Pairing of 25 active neutrons in the orbits above ²⁰⁸Pb: quasi-spin bounds

Above a frozen core, the model keeps four levels (g9/2, i11/2, j15/2, d5/2) at ε = 0, 0.8, 1.4, 1.6 MeV, with room for 5, 6, 8, 3 time-reversed pairs. Of the 25 neutrons, one in j15/2 stays unpaired (seniority 1), and its fixed energy 1.4 is left out. With p_j pairs in level j, and S₊ = Σ S_j₊ creating a pair in any state,
H = 1.6 p₂ + 2.8 p₃ + 3.2 p₄ − G S₊S₋, G = 0.2 MeV.
Bound the lowest energy E in this sector.

Bounds are rounded outwards (lower ones down, upper ones up), and the terms that go into them to the safe side. Gaps come from the printed numbers, unless stated otherwise.

Blocking leaves Ω = 5, 6, 7, 3 places for 12 pairs. The levels are quasi-spins 5/2, 3, 7/2, 3/2, with S_j₊S_j₋ = p_j(Ω_j − p_j + 1). The Fermi sea p = (5, 6, 1, 0) gives E ≤ 12.4 − 0.2·(5·1 + 6·1 + 1·7) = 8.8. The total quasi-spin is ≤ 21/2, so its Casimir gives S₊S₋ ≤ 12·10 = 120 and E ≥ 12.4 − 0.2·120 = −11.6. The state φ that attains 120 fills each level to 4/7, and has energy (4/7)·38.8 − 24 ≤ −1.82.

Schur complement. The state φ draws 12 of 21 places without replacement, so its energy variance is (12·9/20)·[100.96/21 − (38.8/21)²] ≤ 7.528. Orthogonal to φ the quasi-spin is ≤ 19/2, so S₊S₋ ≤ 11·9 and H ≥ 12.4 − 0.2·99 = −7.4. With φ's energy rounded down, the lower root of (−1.829 − E)(−7.4 − E) = 7.528 gives E ≥ −8.53.

Pair vibrations (RPA). Close the lowest two levels, with eleven pairs and energy 9.6. Let b = S_j₋/√Ω_j above and S_j₊/√Ω_j below. Then b†b is at most the number of excitations and [b, b†] ≤ 1, so Bogoliubov's sum of squares for true bosons, if stable, still bounds H from below. Give the bosons the coupling 0.036, and bound the other 0.164 of G by the Casimir. The modes solve
5/z + 6/(z − 1.6) + 7/(2.8 − z) + 3/(3.2 − z) = 1/0.036.
At z = 2.282 the left side is at most 2.192 + 8.798 + 13.514 + 3.268 < 1/0.036, so this chemical potential is stable, and the roots below that are ≤ 0.177 and 2.047. Their shifts from the closed levels give the zero-point energy, and the extra pair counts at the chemical potential, so E ≥ 9.6 + 2.282 − (0.177 − 0) − (2.047 − 1.6) − 0.164·120 ≥ −8.43.

Two-level pieces. Write H as a sum of three pieces, each with one step of the spectrum and a share of G, so that E is at least the sum of their minima. With q pairs above level k, a piece is tridiagonal in q, for two quasi-spins that Perron–Frobenius makes maximal.
k | piece | quasi-spins | q | lowest ≥
1 | 1.6 q − 0.088 S₊S₋ | 5/2, 8 | 7 to 12 | 2.880
2 | 1.2 q − 0.092 S₊S₋ | 11/2, 5 | 1 to 10 | −5.191
3 | 0.4 q − 0.02 S₊S₋ | 9, 3/2 | 0 to 3 | −1.959
Piece 1 has diagonal (4.6, 5.76, 7.272, 9.136, 11.352, 13.92) and off-diagonal −0.088·(√360, 24, √630, √528, √300). Shifted by −2.880, its pivots are 1.72, 1.26, 0.850, 0.513, 0.504, 6.4 > 0.
Piece 3 has diagonal (−1.68, −1.42, −1.08, −0.66) and off-diagonal −0.02·(√252, √352, √270). Shifted by 1.959, its pivots are 0.279, 0.178, 0.0867, 0.053 > 0.
Summing all three, E ≥ −4.27.

Barta. No off-diagonal element of H is positive, so E is at least the least local energy Hψ/ψ of any ψ > 0. With the amplitude Π x_j^p_j on each placement of the 12 pairs, Hψ/ψ = Σ 2ε_j p_j − G[12 + (Σ p_j/x_j)(Σ (Ω_j − p_j) x_j)]. For x = 1, 0.746, 0.553, 0.492, the five lowest of the 130 fillings p and the highest are
(5, 6, 1, 0): 12.4 − 0.2·(12 + 14.8513·4.794) ≥ −4.24
(5, 6, 0, 1): 12.8 − 0.2·(12 + 15.076·4.855) ≥ −4.24
(2, 0, 7, 3): 29.2 − 0.2·(12 + 20.756·7.476) ≥ −4.24
(0, 2, 7, 3): 32.4 − 0.2·(12 + 21.437·7.984) ≥ −4.24
(1, 1, 7, 3): 30.8 − 0.2·(12 + 21.097·7.73) ≥ −4.22
(0, 6, 6, 0): 26.4 − 0.2·(12 + 18.893·7.029) ≥ −2.56
So E ≥ −4.24.

The projected BCS state (S₁₊ + 0.7 S₂₊ + 0.52 S₃₊ + 0.47 S₄₊)¹²|blocked⟩/12! has a squared norm of about 22.9, the t¹² coefficient of (1 + t)⁵ (1 + 0.49 t)⁶ (1 + 0.2704 t)⁷ (1 + 0.2209 t)³. It has ⟨p⟩ ≈ 3.86, 3.69, 3.23, 1.23 and, from unrounded values, Σ 2ε_j⟨p_j⟩ ≤ 18.86144 and ⟨S₊S₋⟩ ≥ 112.0359, so E ≤ 18.86144 − 0.2·112.0359 ≤ −3.5457. Barta's least and greatest local energies Hψ/ψ for a converged ψ > 0 (130 components, 20 ms) give −3.5471 ≤ E ≤ −3.5470, with ⟨p⟩ ≈ 3.87, 3.69, 3.22, 1.23. That upper bound is a gain of 12.347 MeV on the sea, of which this projected state misses 0.011%.

The column G = 0.2 gives the gap from each lower bound above to −3.5470, as a share of that gain. The other two use their own gains, and retuned, unrounded bounds.
method | G = 0.05 | G = 0.2 | G = 0.8 | time
Casimir | 680% | 65% | 13% | <1 ms
Schur | 641% | 40% | 0.69% | <1 ms
bosons | 193% | 40% | 8.5% | 80 ms
two-level pieces | 96% | 5.9% | 0.28% | 20 ms
Barta | 108% | 5.6% | 0.30% | 20 ms